A wire network of eight cells at flux 1/3 per square

1 1 2 3 4
5 5 6 7 8

Equal digits mark the unit squares of one cell, and thin wires follow the cells' outlines. With f = 1/3 flux quanta per square, bound the lowest eigenvalue λ of (−i d/ds − a)², where a is the vector potential along a wire and junctions are Kirchhoff. In a superconductor, λ sets the Little–Parks shift of Tc.

Bounds are rounded outwards (lower ones down, upper ones up). Percentages come from the printed bounds.

From the picture's lower left corner, the junctions are at A(2, 2), B(3, 2), C(4, 2), D(0, 1), E(2, 1), F(3, 1), G(4, 1), H(5, 1), I(2, 0), J(3, 0), K(4, 0). A ring of length P whose flux is δ from an integer costs at least (2πδ/P)². Share out each wire's kinetic energy among rings:

cells enclosed | wires | P | flux | level | share | share×level ≥
1 | AD AE DE | 6 | 2/3 | π²/81 | 1/2 | 0.0609
2 | AB AE BF EF | 4 | 1/3 | π²/36 | 1/4 | 0.0685
3 | BC BF CG FG | 4 | 1/3 | π²/36 | 1/4 | 0.0685
4 | CG CH GH | 4 | 1/3 | π²/36 | 1/4 | 0.0685
5 | DE DI EI | 6 | 2/3 | π²/81 | 1/2 | 0.0609
6 | EF EI FJ IJ | 4 | 1/3 | π²/36 | 1/4 | 0.0685
7 | FG FJ GK JK | 4 | 1/3 | π²/36 | 1/4 | 0.0685
8 | GH GK HK | 4 | 1/3 | π²/36 | 1/4 | 0.0685
1, 2, 5 | AB AD BF DI EF EI | 10 | 5/3 | π²/225 | 1/4 | 0.0109
1, 5, 6 | AD AE DI EF FJ IJ | 10 | 5/3 | π²/225 | 1/4 | 0.0109
3, 4, 7, 8 | BC BF CH FJ HK JK | 8 | 4/3 | π²/144 | 1/4 | 0.0171

No wire's shares may exceed 1 in all, and each wire collects share×level from every ring through it. The phase θ is for later.

wire | cells beside it | ℓ | θ = 2πf∫x dy | share used | cost per probability
AB | 2 | 1 | 0 | 1/2 | 0.0685 + 0.0109 = 0.0794
AD | 1 | 3 | 0 | 1 | 0.0609 + 0.0109 + 0.0109 = 0.0827
AE | 1, 2 | 1 | −4π/3 | 1 | 0.0609 + 0.0685 + 0.0109 = 0.1403
BC | 3 | 1 | 0 | 1/2 | 0.0685 + 0.0171 = 0.0856
BF | 2, 3 | 1 | −2π | 1 | 0.0685 + 0.0685 + 0.0109 + 0.0171 = 0.1650
CG | 3, 4 | 1 | −8π/3 | 1/2 | 0.0685 + 0.0685 = 0.1370
CH | 4 | 2 | −10π/3 | 1/2 | 0.0685 + 0.0171 = 0.0856
DE | 1, 5 | 2 | 0 | 1 | 0.0609 + 0.0609 = 0.1218
DI | 5 | 3 | 0 | 1 | 0.0609 + 0.0109 + 0.0109 = 0.0827
EF | 2, 6 | 1 | 0 | 1 | 0.0685 + 0.0685 + 0.0109 + 0.0109 = 0.1588
EI | 5, 6 | 1 | −4π/3 | 1 | 0.0609 + 0.0685 + 0.0109 = 0.1403
FG | 3, 7 | 1 | 0 | 1/2 | 0.0685 + 0.0685 = 0.1370
FJ | 6, 7 | 1 | −2π | 1 | 0.0685 + 0.0685 + 0.0109 + 0.0171 = 0.1650
GH | 4, 8 | 1 | 0 | 1/2 | 0.0685 + 0.0685 = 0.1370
GK | 7, 8 | 1 | −8π/3 | 1/2 | 0.0685 + 0.0685 = 0.1370
HK | 8 | 2 | −10π/3 | 1/2 | 0.0685 + 0.0171 = 0.0856
IJ | 6 | 1 | 0 | 1/2 | 0.0685 + 0.0109 = 0.0794
JK | 7 | 1 | 0 | 1/2 | 0.0685 + 0.0171 = 0.0856

The cheapest wire bounds the whole, so λ ≥ 0.0794, set by AB and IJ. From above, London's trial state has constant modulus. If its phase winds (1, 0, 0, 0, 1, 0, 1, 0) times around the cells, its loop currents 2πj obey Kirchhoff's equations, with lengths as resistances and winding − flux as the source:

6j₁ − j₂ − 2j₅ = 1 − 2/3
−j₁ + 4j₂ − j₃ − j₆ = −1/3
−j₂ + 4j₃ − j₄ − j₇ = −1/3
−j₃ + 4j₄ − j₈ = −1/3
−2j₁ + 6j₅ − j₆ = 1 − 2/3
−j₂ − j₅ + 4j₆ − j₇ = −1/3
−j₃ − j₆ + 4j₇ − j₈ = 1 − 1/3
−j₄ − j₇ + 4j₈ = −1/3

Thus j ≈ (0.0564, −0.1188, −0.1242, −0.1380, 0.0620, −0.0742, 0.0935, −0.0945), and Σj×(right side) ≈ 0.2850. Times 4π², over the total length 25, this gives λ ≤ 0.4501. The windings (1, 0, 0, 1, 1, 0, 1, 0) give the next-lowest value, 0.4803.

Solving on each wire gives an exact count. The levels below k² number Σ⌊kℓ/π⌋ plus the negative pivots of the Hermitian matrix with diagonal Σ cot kℓ and off-diagonals −Σexp(iθ)/sin kℓ.

Here every kℓ is below π, so only the pivots count.

k | pivots, A to K | count
0.4825 | 3.94, 4.55, 3.49, 0.597, 2.96, 4.05, 5.61, 2.23, 1.74, 0.770, 0.038 | 0
0.4826 | 3.94, 4.55, 3.49, 0.596, 2.96, 4.05, 5.60, 2.23, 1.73, 0.750, −0.043 | 1

The count gives 0.232806 ≤ λ ≤ 0.232903. The rings reach 34% of that upper bound, and London's exceeds it by 93%.

The three methods at this and other fields:

flux f | rings' bound, best shares | λ | London's bound | windings
1/12 | 0.0423 | 0.0773 to 0.0774 | 0.0809 | (0, 0, 0, 0, 0, 0, 0, 0)
1/6 | 0.108 | 0.222 to 0.223 | 0.269 | (0, 0, 0, 0, 1, 0, 0, 0)
1/4 | 0.180 | 0.246 to 0.247 | 0.410 | (0, 0, 1, 0, 1, 0, 0, 0)
1/3 | 0.0846 | 0.232806 to 0.232903 | 0.451 | (1, 0, 0, 0, 1, 0, 1, 0)
5/12 | 0.0640 | 0.172 to 0.173 | 0.460 | (1, 0, 0, 1, 1, 0, 1, 0)
1/2 | 0.0923 | 0.134 to 0.135 | 0.381 | (1, 0, 1, 0, 1, 1, 0, 1)